Certified correlations of the spin-½ XX chain

Each site n ∈ ℤ has a spin Sₙ of length ½ (ħ = 1), and

H = Σₙ [SˣₙSˣₙ₊₁ + SʸₙSʸₙ₊₁].

Bound the mean of O = SᶻₙSᶻₙ₊₁, averaged over n, in every ground state, and then other correlations.

Bounds are rounded outwards (lower ones down, upper ones up). Widths come from the printed bounds.

The spectrum of O runs from −0.25 to 0.25. A matrix-product state of bond dimension χ = 48 has energy at most U = −0.3183 per site. A ground state of H is a trial state for H + tΣₙO, so if that operator's energy is at least L(t), then t⟨O⟩ ≥ L(t) − U.

For t = 1, that operator is the sum of the translates of

K = 0.5 (Sˣ₁Sˣ₂ + Sʸ₁Sʸ₂) + 0.5 (Sˣ₂Sˣ₃ + Sʸ₂Sʸ₃) + 0.5 Sᶻ₁Sᶻ₂ + 0.5 Sᶻ₂Sᶻ₃.

The sectors of K begin at −0.5 for total Sᶻ = ±½ and 0.25 for ±3/2. So ⟨O⟩ ≥ (−0.5 + 0.3183)/1 ≥ −0.182.

For t = −1, take

K = Sˣ₁Sˣ₂ + Sʸ₁Sʸ₂ − Sᶻ₁Sᶻ₂.

The sectors of K begin at −0.25 for total Sᶻ = 0 and −0.25 for ±1. So ⟨O⟩ ≤ (−0.25 + 0.3183)/(−1) ≤ −0.068.

Averaged over translations, any state's density matrix on S₁…S₇ has equal marginals on its first and last six spins. Minimizing the energy over all such matrices, at round values of t picked with hindsight from the optimization below, gives:

t | L(t) | ⟨O⟩
−1 | −0.251 | ≤ −0.067
−0.5 | −0.280 | ≤ −0.076
−0.2 | −0.3064 | ≤ −0.059
0.2 | −0.3490 | ≥ −0.154
0.5 | −0.386 | ≥ −0.136
1 | −0.457 | ≥ −0.139

With t optimized for each side, and shown rounded, the interval closes as follows. Each row rests on separate certificates, which are not printed. At infinite t, H drops out, which leaves a bound on O alone, such as an end of its spectrum. Widths are fractions of the operator's spectral range.

cluster | L(0) | best t (lower, upper) | ⟨O⟩ | width | time
S₁S₂ | −0.50001 | ∞, −1.0 | −0.25 to −0.068 | 36% | 0.03 s
S₁S₂S₃ | −0.354 | 1.37, −1.0 | −0.180 to −0.068 | 22% | 0.04 s
S₁…S₄ | −0.354 | 1.37, −1.0 | −0.180 to −0.068 | 22% | 0.07 s
S₁…S₅ | −0.334 | 0.82, −0.71 | −0.149 to −0.071 | 16% | 0.08 s
S₁…S₆ | −0.334 | 0.82, −0.71 | −0.149 to −0.071 | 16% | 0.1 s
S₁…S₇ | −0.3267 | 0.60, −0.53 | −0.135 to −0.076 | 12% | 0.3 s

Without any U, S₁…S₇ allows −0.25 to 0.25; with U = −0.24999 (χ = 1), −0.190 to 0.001; with U = −0.31249 (χ = 2), −0.143 to −0.067.

The same method bounds other means. The last two columns, from the density matrix that gives L(0) and from the trial state, are uncertified.

operator | spectral range | proved on S₁…S₇ | width | at L(0) | trial state
SᶻₙSᶻₙ₊₁ | 0.5 | −0.135 to −0.076 | 12% | −0.107 | −0.101
SᶻₙSᶻₙ₊₂ | 0.5 | −0.037 to 0.041 | 16% | 0.000 | 0.000
SˣₙSˣₙ₊₂ + SʸₙSʸₙ₊₂ | 1 | 0.155 to 0.261 | 11% | 0.213 | 0.203
SᶻₙSᶻₙ₊₃ | 0.5 | −0.054 to 0.013 | 13% | −0.018 | −0.011
SˣₙSˣₙ₊₃ + SʸₙSʸₙ₊₃ | 1 | −0.253 to −0.130 | 12% | −0.197 | −0.172
SˣₙSˣₙ₊₄ + SʸₙSʸₙ₊₄ | 1 | 0.097 to 0.256 | 16% | 0.182 | 0.146
SᶻₙSᶻₙ₊₅ | 0.5 | −0.056 to 0.025 | 16% | −0.018 | −0.004
SˣₙSˣₙ₊₅ + SʸₙSʸₙ₊₅ | 1 | −0.254 to −0.080 | 17% | −0.197 | −0.132

The signs of ⟨SᶻₙSᶻₙ₊₂⟩, ⟨SᶻₙSᶻₙ₊₃⟩ and ⟨SᶻₙSᶻₙ₊₅⟩ stay open.